A donor in a prolate valley

The masses along x, y and z are 1, 1 and 2. In effective atomic units H = ½p_x² + ½p_y² + 0.25p_z² − 1/r. Enclose E, the third level with L_z = m = 1 and odd parity under z → −z, in the 3D continuum.

Bounds are rounded outwards (lower ones down, upper ones up). Gaps and percentages come from the printed numbers.

Lowering every inverse mass to 0.5 leaves a Coulomb level with n = 5, so E ≥ −1/(2·0.5·5²) ≥ −0.04000.

To prove E ≥ ε, show that H − ε has at most two negative eigenvalues. For a share t of the kinetic energy, write H − ε = [t(p² + λ²)/2 − 1/r] + W. The bracket is diagonal in the Sturmians, which are Coulomb functions with the common exponent λ and ⟨1/r⟩ = 1. Its entries are tλn − 1, with n = radial nodes + ℓ + 1, so only the first few are negative. W is a sum of squares ‖Xψ‖². Projecting each Xψ on a few Sturmians can only lower it, and leaves a finite matrix (Bazley–Fox).

Take t = 0.5, λ = 0.35 and ε = −0.03063, so that W = 0.25(p_x² + p_y²) + 0.000005. Drop the last term, which is positive. Let c₁ to c₉ be ψ's coefficients on (nℓ) = 3d, 4d, 5d, 5g, 6d, 6g, 7d, 7g, 7i. The bracket is nonnegative on all others, and on these it gives
  −0.475c₁² − 0.3c₂² − 0.125c₃² − 0.125c₄² + 0.05c₅² + 0.05c₆² + 0.225c₇² + 0.225c₈² + 0.225c₉².
Projected on n ≤ 6, the term in p_x² + p_y² adds
  0.1492(c₁ + 0.3927c₂ − 0.04160c₃ + 0.5225c₄ − 0.08151c₅ + 0.1983c₆ − 0.04076c₇ + 0.07750c₈)²
  + 0.1683(c₂ + 0.4498c₃ − 0.03060c₄ − 0.2076c₅ + 0.5049c₆ − 0.1038c₇ + 0.1974c₈)²
  + 0.1683(c₃ − (√6/36)c₄ + (5√6/46)c₅ − (√15/138)c₆ − (13√6/138)c₇ + 0.4388c₈)²
  + 0.1742(c₄ + (6√10/215)c₆ − 0.09721c₈ + 0.6679c₉)²
  + 0.09783(c₅ − (√10/30)c₆ + (2/3)c₇ − (√55/30)c₈)²
  + 0.05698(c₆ + (√22/11)c₈ − (√770/154)c₉)²
  + 0.04375(c₇)²
  + 0.04375(c₈)²
  + 0.04375(c₉)².
The sum has the diagonal −0.326, −0.109, 0.0776, 0.0909, 0.168, 0.158, 0.323, 0.327, 0.348. Eliminating c₉ down to c₁ gives the pivots 0.348, 0.326, 0.319, 0.152, 0.152, 0.046, 0.028, −0.290, −0.456. With only two negative pivots, E ≥ −0.03063.

Now every square is projected on n ≤ N + 1 and ℓ ≤ max ℓ + 1. The upper bound is Rayleigh–Ritz's on n ≤ N, with its own λ, and both are checked in interval arithmetic.
N | max ℓ | functions | λ | t | lower | upper | gap/binding | seconds, given λ
5 | 4 | 4 | 0.35 | 0.47 | −0.0293 | −0.0262 | 0.11 | 0.02
7 | 6 | 9 | 0.35 | 0.45 | −0.02789 | −0.02757 | 0.012 | 0.02
9 | 8 | 16 | 0.4 | 0.34 | −0.027738 | −0.027696 | 0.0015 | 0.02
12 | 11 | 30 | 0.4 | 0.34 | −0.0277144 | −0.02771093 | 1.3e-4 | 0.03
16 | 12 | 54 | 0.5 | 0.22 | −0.02771159 | −0.027711423 | 6.0e-6 | 0.03
22 | 14 | 98 | 0.6 | 0.15 | −0.0277114623 | −0.0277114567 | 2.0e-7 | 0.04
The binding energy obeys 0.0277114567 ≤ −E ≤ 0.0277114623, and relative gaps use its lower end. The earlier lower bounds fall short of the best upper one by 44% (heaviest mass) and 11% (the worked projection).

At N = 12 and ε = −0.0277144, W = 0.33(p_x² + p_y²) + 0.08p_z² + 0.0005144. Without the term in p_x² + p_y², the bound is −0.051; without p_z², the bound is −0.0329.

Keeping only the lowest angular momenta, at N = 12 and the same λ, with t searched afresh:
max ℓ | its weight in ψ at N = 22 (uncertified) | lower | upper
2 | 0.3918 | −0.0345 | −0.0254
4 | 0.5662 | −0.02859 | −0.02719
6 | 0.0405 | −0.027741 | −0.027671
8 | 0.0015 | −0.0277151 | −0.0277094

The best Ritz function's moments (uncertified) are ⟨1/r⟩ ≈ 0.0554, ⟨x² + y²⟩ ≈ 257, ⟨z²⟩ ≈ 291, ⟨p_x² + p_y²⟩ ≈ 0.0307 and ⟨p_z²⟩ ≈ 0.0495.

Other levels, bounded the same way:
sector | level | lower | upper | level − E ≥ | ≤
m = 0, even in z | 1 | −0.620761 | −0.620710 | −0.593050 | −0.592998
m = 0, odd in z | 1 | −0.185558 | −0.185557 | −0.157847 | −0.157845
m = 1, even in z | 1 | −0.141712 | −0.141700 | −0.114001 | −0.113988
m = 1, odd in z | 1 | −0.073083 | −0.073079 | −0.045372 | −0.045367

Varying the mass along z:
mass along z | binding at least | at most
0.6 | 0.016201 | 0.016202
1.4 | 0.023543 | 0.023544
2 | 0.027711 | 0.027712
2.8 | 0.032142 | 0.032144